Stability against breakup of a biexciton with hole masses 5 and 1 and electron masses 5 and 1.5 in a plane

Four point charges move in a continuous plane, with H = Σ pᵢ²/2mᵢ + Σᵢ<ⱼ qᵢqⱼ/rᵢⱼ and ħ = 1. Particles 1 to 4 have charges +1, −1, −1, +1 and masses 5, 5, 1.5, 1. E is the bottom of the spectrum, at zero total momentum. Labels such as 12 name groups of particles. Is there a bound state, and by how much?

All bounds are rounded outwards (lower ones down, upper ones up), with T and the required −V rounded up. Percentages come from the printed numbers and, except the first trial function's, are rounded down.

By the HVZ theorem the continuum starts at the lowest breakup into two fragments. A trial energy proves binding only against lower bounds on those. A fragment with no attraction counts as 0, and a pair with attraction −g/r and ν = 1/mᵢ + 1/mⱼ has −2g²/ν. Triples are bounded below by a verified local energy (Barta) or by their pairs. Upper bounds come from Gaussians or from their own breakups. Rounded outwards:
12: g = 1, ν = 0.4, energy −5
13: g = 1, ν = 13/15, energy [−2.3077, −2.3076]
24: g = 1, ν = 1.2, energy [−1.6667, −1.6666]
34: g = 1, ν = 5/3, energy −1.2
123: [−5.0121, −5.0000], not shown to be below its pair 12
124: [−5.0075, −5.0000], not shown to be below its pair 12
134: [−2.3173, −2.3101], at least 0.10% below its pair 13
234: [−1.7292, −1.7174], at least 3.0% below its pair 24

The breakups are:
fragments | their charges | energy
12 + 34 | 0, 0 | −6.2
124 + 3 | +1, −1 | [−5.0075, −5.0000]
123 + 4 | −1, +1 | [−5.0121, −5.0000]
13 + 24 | 0, 0 | [−3.9744, −3.9742]
134 + 2 | +1, −1 | [−2.3173, −2.3101]
234 + 1 | −1, +1 | [−1.7292, −1.7174]
14 + 23 | +2, −2 | 0
The lowest is 12 + 34.

A first trial function is exp(−Σ aᵢⱼrᵢⱼ²), with a₁₂ = 9.8, a₁₃ = 0.014, a₂₄ = 0.0073, a₃₄ = 0.56 and the rest zero. Its kinetic energy is Σaν ≈ (9.8 × 0.4 + 0.014 × 13/15 + 0.0073 × 1.2 + 0.56 × 5/3) ≈ 4.87. Each ⟨1/r⟩ is √(2π/Ω), where Ω is the pair's resistance in a network of conductances aᵢⱼ: Ω₁₂ = 0.1020, Ω₁₃ = 47.17, Ω₁₄ = 47.73, Ω₂₃ = 47.20, Ω₂₄ = 47.76, Ω₃₄ = 1.771. The potential energy is −7.849 − 0.3650 + 0.3628 + 0.3649 − 0.3627 − 1.884 ≈ −9.73. The total, about −4.86, is 22% short of −6.2000.

Sums of such Gaussians, with every aᵢⱼ locally optimized as a random search adds terms, under a growing cap on their widths, give in ball arithmetic the upper bounds U. Margins are relative, and rounded down.
Gaussians | U | margin below −6.2000 | seconds
1 | −4.86 | −21.7% | 0.08
3 | −5.86 | −5.49% | 0.2
8 | −6.16 | −0.646% | 0.7
20 | −6.1961 | −0.0630% | 1.6
60 | −6.2167 | 0.269% | 3.6
200 | −6.2207 | 0.333% | 12

U first passes −6.2000 with 60 Gaussians. The system is bound, by at least 0.0207. A separate splitting of H into triples gives E ≥ −6.698, so the binding energy is at most 0.498.

In the last trial state (⟨1/r⟩ is rounded so as to raise the energy, and ⟨r⟩ is uncertified):
pairs | qᵢqⱼ | ⟨1/r⟩ | ⟨r⟩ | ⟨r⟩ of the pair alone
12 | −1 | 9.8296 | 0.206 | 0.200
13 | −1 | 1.0788 | 2.25 | 0.433
14 | +1 | 0.89571 | 2.31 | –
23 | +1 | 0.94153 | 2.26 | –
24 | −1 | 0.97819 | 2.30 | 0.600
34 | −1 | 2.3920 | 0.831 | 0.833
Its potential energy is thus V ≤ −12.441, and its kinetic energy is found to be T ≤ 12.258/m₁ + 12.212/m₂ + 0.83729/m₃ + 0.76891/m₄. For other masses the same state, best dilated, gives E ≤ −V²/(4T). That proves binding if it's below each breakup whose fragments don't have opposite charges, since a 1/r tail binds any that do. For example:
change | T | E ≤ | those breakups ≥ | verdict
m₁ × 0.8 | 6.8341 | −5.661 | −5.645 (12 + 34) | bound
m₁ × 1.25 | 5.7308 | −6.752 | −6.756 (12 + 34) | undecided
m₂ × 0.8 | 6.8318 | −5.663 | −5.645 (12 + 34) | bound
m₂ × 1.25 | 5.7327 | −6.749 | −6.756 (12 + 34) | undecided
m₃ × 0.8 | 6.3607 | −6.083 | −6.091 (12 + 34) | undecided
m₃ × 1.25 | 6.1095 | −6.333 | −6.305 (12 + 34) | bound
m₄ × 0.8 | 6.4134 | −6.033 | −6.044 (12 + 34) | undecided
m₄ × 1.25 | 6.0674 | −6.377 | −6.364 (12 + 34) | bound
At the original masses it's enough that −V ≥ 12.422 > √(4 × 6.2212 × 6.2000). The repulsions add up to at most 1.838 and can only raise thresholds, so they could all be 1.0% stronger.